Contact forces on a line: energy bounds for AAAAABB with masses 1 : 1

Particles on a continuous line, at zero total momentum, have H = Σpᵢ²/2mᵢ − Σgᵢⱼ δ(xᵢ − xⱼ), with ħ = 1, masses m_A = 1 and m_B = 1, and couplings g_AA = 1, g_AB = 2 and g_BB = −1. Like particles are bosons. Bound the bottom E of the spectrum of AAAAABB, and test its stability.

Bounds given as decimals are rounded outwards (lower ones down, upper ones up), and decimal values of ε down. Percentages come from the printed numbers.

Pairs. If the kinetic energy is shared out as Σaᵢⱼpᵢⱼ², with pᵢⱼ conjugate to xᵢ − xⱼ, each attractive pair contributes at least −g²/4a. With μ the reduced mass, the naive a = 1/(12μ) drops the pairs' overall motion, and Hall and Post's a = (mᵢ + mⱼ)/(2μΣm) does not. Their optimized version also mixes spectators' momenta into each pᵢⱼ (particles are numbered alphabetically). Percentages are gaps to the best upper bound, relative to its size.
The attractive pairs AA and AB get a = (1/6, 1/6) and E ≥ 10 × (−3/2) + 10 × (−6) = −75 (172%), or a = (2/7, 2/7) and E ≥ 10 × (−7/8) + 10 × (−7/2) = −175/4 (59%). With p₁₂ = (p₁ − p₂)/2 and p₁₆ = (p₁ − p₆)/2 − (5/84)(p₂ + p₃ + p₄ + p₅) + (1/168)p₇, the shares can be a = (0.2044, 0.3904), rounded down, and E ≥ −37.85 (37%).

Orderings. Cut space into the orderings of the particles, and split each contact's g into shares y and y′ for the two orderings that meet there. In one ordering, give the particles numbers u that step up by y from left to right. Completing the squares |∂ᵢΨ + 2mᵢuᵢΨ|², with Σmu shifted to 0, absorbs those shares and leaves the energy ε = −2[Σmu² − (Σmu)²/Σm], so E ≥ min ε. One choice is y = g/2. Another is Barta's, 2mᵢuᵢ = −∂ᵢ ln ψ for ψ = exp(−Σκᵢⱼ|xᵢ − xⱼ|) with κ = μg, and then ε is ψ's local energy. Mirror images are counted together.
Here κ = 1/2 (AA), 1 (AB) and −1/2 (BB).
ordering | ε for y = g/2 | 2mu from ψ | its ε
AAAAABB | −14 | −4, −3, −2, −1, 0, 11/2, 9/2 | −161/4
AAAABAB | −227/7 | −4, −3, −2, −1, 7/2, 2, 9/2 | −133/4
AAAABBA | −14 | −4, −3, −2, −1, 7/2, 5/2, 4 | −129/4
AAABAAB | −234/7 | −4, −3, −2, 3/2, 1, 2, 9/2 | −113/4
AAABABA | −293/7 | −4, −3, −2, 3/2, 1, 5/2, 4 | −109/4
AAABBAA | −14 | −4, −3, −2, 3/2, 1/2, 3, 4 | −113/4
AABAAAB | −223/7 | −4, −3, −1/2, 0, 1, 2, 9/2 | −101/4
AABAABA | −278/7 | −4, −3, −1/2, 0, 1, 5/2, 4 | −97/4
AABABAA | −45 | −4, −3, −1/2, 0, 1/2, 3, 4 | −101/4
ABAAAAB | −194/7 | −4, −5/2, −1, 0, 1, 2, 9/2 | −97/4
ABAAABA | −35 | −4, −5/2, −1, 0, 1, 5/2, 4 | −93/4
BAAAAAB | −21 | −9/2, −2, −1, 0, 1, 2, 9/2 | −101/4
Halving is limited by AABABAA, where u = (0, 1/2, 3/2, 5/2, 7/2, 9/2, 5) and E ≥ −2[265/4 − (35/2)²/7] = −45 (63%). Barta's choice is limited by AAAAABB, and gives E ≥ −161/4 (46%).

Best shares. Maximizing min ε, with y + y′ ≥ g at each contact, is a convex problem, whose solution is rounded here. The last column compares its multipliers with the orderings' probabilities in the best one-term trial state, each rounded so that they add up to 1.
ordering | y | ε | probability
AAAAABB | 0.5, 0.5, 0.5, 0.5, 2.054, −0.5 | −27.72 | 0.071 / 0.056
AAAABAB | 0.5, 0.5, 0.5, 1.638, −0.054, 0.909 | −27.71 | 0.087 / 0.076
AAAABBA | 0.5, 0.5, 0.5, 1.866, −0.5, 1.091 | −27.71 | 0.088 / 0.083
AAABAAB | 0.5, 0.5, 1.273, 0.362, 0.5, 1.068 | −27.72 | 0.097 / 0.093
AAABABA | 0.5, 0.5, 1.446, 0.134, 0.633, 0.932 | −27.72 | 0.100 / 0.102
AAABBAA | 0.5, 0.5, 1.627, −0.5, 1.367, 0.5 | −27.72 | 0.095 / 0.097
AABAAAB | 0.5, 0.935, 0.727, 0.5, 0.5, 1.18 | −27.72 | 0.102 / 0.104
AABAABA | 0.5, 1.071, 0.554, 0.5, 0.797, 0.82 | −27.72 | 0.108 / 0.115
AABABAA | 0.5, 1.203, 0.373, 0.373, 1.203, 0.5 | −27.74 | 0.052 / 0.055
ABAAAAB | 0.617, 1.065, 0.5, 0.5, 0.5, 1.276 | −27.72 | 0.100 / 0.109
ABAAABA | 0.724, 0.929, 0.5, 0.5, 0.929, 0.724 | −27.71 | 0.055 / 0.060
BAAAAAB | 1.383, 0.5, 0.5, 0.5, 0.5, 1.383 | −27.72 | 0.045 / 0.050
So E ≥ −27.74, and with six decimals in y, E ≥ −27.72 (0.43%, 0.1 s).

Upper bounds. The state exp(−Σ c × gap between neighbours) is continuous if each rate c depends only on the two groups that the gap separates, and an ordering then has weight Π1/c, as does its mirror image.
Barta's ψ has c = 4 (A|AAAABB), 9/2 (B|AAAAAB), 7 (AA|AAABB), 13/2 (AB|AAAAB), 10 (BB|AAAAA), 9 (AAA|AABB), 15/2 (AAB|AAAB) and 10 (ABB|AAAA), and the weighted mean of its ε gives E ≤ −27.38. Rates (4.1, 4.5, 7, 6.7, 9.1, 8.8, 7.8, 9.5) give −27.54, and a sum of six such terms gives −27.60 (11 s).

Result. The same method bounds the fragments, whose energies are the break-up thresholds. For the whole cluster, −27.72 ≤ E ≤ −27.60. The thresholds obey E(AAAABB) ≥ −18.03, E(AAAAAB) ≥ −16.17, E(AAAAB) + E(AB) ≥ −11.21 and E(AAABB) + E(AA) ≥ −10.87, and the rest are no lower than the last, so AAAAABB is stable by at least 9.5.